Four electrons on a sphere

Four electrons move on a continuous sphere of radius R = 0.2 bohr. In units of R and ħ²/mR², and with angular momenta l, H = Σ½lᵢ² + ΣV over six pairs, with V = 0.2/r along the chord r. E is the lowest level of symmetry ¹Dᵉ.

Bounds are rounded outwards (lower ones down, upper ones up). Gaps come from the printed numbers.

Shells l = 0, 1, 2, 3, … have energies 0, 1, 3, 6, … This symmetry first occurs in the configuration s²p², and has 1, 1, 3, 1, 1, 6, 4, … multiplets at kinetic energies 2, 4, 5, 6, 7, 8, 9, … So r ≤ 2 gives E ≥ 2 + 6 × 0.1 = 2.6.

In Legendre polynomials 1/r = ΣPₖ and r = 4/3 − (4/5)P₁ − (4/21)P₂ − … By exchange symmetry and angular momentum J, that state and the first of some other symmetries have these numbers of pairs.
pair | J | ⟨1/r⟩ = ⟨P₀⟩ + ⟨P₁⟩ + … | ⟨r⟩ | ¹Dᵉ | ³Pᵉ | ¹Sᵉ | ³D°
s², symmetric | 0 | 1 | 4/3 | 1 | 1 | 1 | 0
sp, antisymmetric | 1 | 1 − 1/3 = 2/3 | 8/5 | 3 | 3 | 3 | 5/2
sp, symmetric | 1 | 1 + 1/3 = 4/3 | 16/15 | 1 | 1 | 1 | 1/2
p², antisymmetric | 1 | 1 + 0 − 1/5 = 4/5 | 48/35 | 0 | 1 | 0 | 3/2
p², symmetric | 0 | 1 + 0 + 2/5 = 7/5 | 44/35 | 0 | 0 | 1 | 0
p², symmetric | 2 | 1 + 0 + 1/25 = 26/25 | 232/175 | 1 | 0 | 0 | 3/2
For ¹Dᵉ, first order is 2 + 0.2 × (1.0000 + 2.0000 + 1.3333 + 1.0400), so E ≤ 3.075. Bazley's V ≥ Π(ΠV⁻¹Π)⁻¹Π, with Π projecting on this configuration, puts 1/⟨r⟩ for ⟨1/r⟩, giving 2 + 0.2 × (0.7500 + 1.8750 + 0.9375 + 0.7543) ≈ 2.863. The untouched levels start at 4, so E ≥ 2.863.

Projecting V + c on all products under a kinetic cut leaves the others above cut − 6c. For example 1/(V + 4.1) ≈ 0.233 − 0.00948P₁ − 0.00853P₂ − 0.00777P₃ − … Against Rayleigh–Ritz there, relative to the Coulomb shift 1.06:
cut | multiplets | c | lower | upper | gap | time
5 | 2 | 0.3 | 2.961 | 3.073 | 11% | 10 ms
8 | 7 | 0.8 | 3.008 | 3.063 | 5.2% | 30 ms
10 | 17 | 1.1 | 3.016 | 3.061 | 4.2% | 60 ms
14 | 40 | 1.8 | 3.028 | 3.059 | 2.9% | 0.13 s
20 | 90 | 2.8 | 3.035 | 3.058 | 2.2% | 0.39 s
28 | 226 | 4.1 | 3.040 | 3.057 | 1.6% | 3.8 s
At the last cut c = 0 would give 3.014. Altogether 3.040 ≤ E ≤ 3.057. In the trial state's main configurations, the projected (and trial) state has weight 0.996 (0.996) in s²p², 0.002 (0.002) in sp²d and 0.001 (0.001) in p⁴, and its pairs average P₁ ≈ −0.126 (−0.127), P₂ ≈ −0.001 (−0.002) and P₃ ≈ −0.003 (−0.003).

The same method encloses those other symmetries' lowest levels.
symmetry | first in | first order | lowest level | against E
³Pᵉ | s²p² | 2 + 0.2 × (1.0000 + 2.0000 + 1.3333 + 0.8000) ≈ 3.027 | [2.997, 3.013] | 0.027 to 0.060 below
¹Sᵉ | s²p² | 2 + 0.2 × (1.0000 + 2.0000 + 1.3333 + 1.4000) ≈ 3.147 | [3.097, 3.125] | 0.040 to 0.085 above
³D° | sp³ | 3 + 0.2 × (1.6667 + 0.6667 + 1.2000 + 1.5600) ≈ 4.019 | [3.987, 4.002] | 0.930 to 0.962 above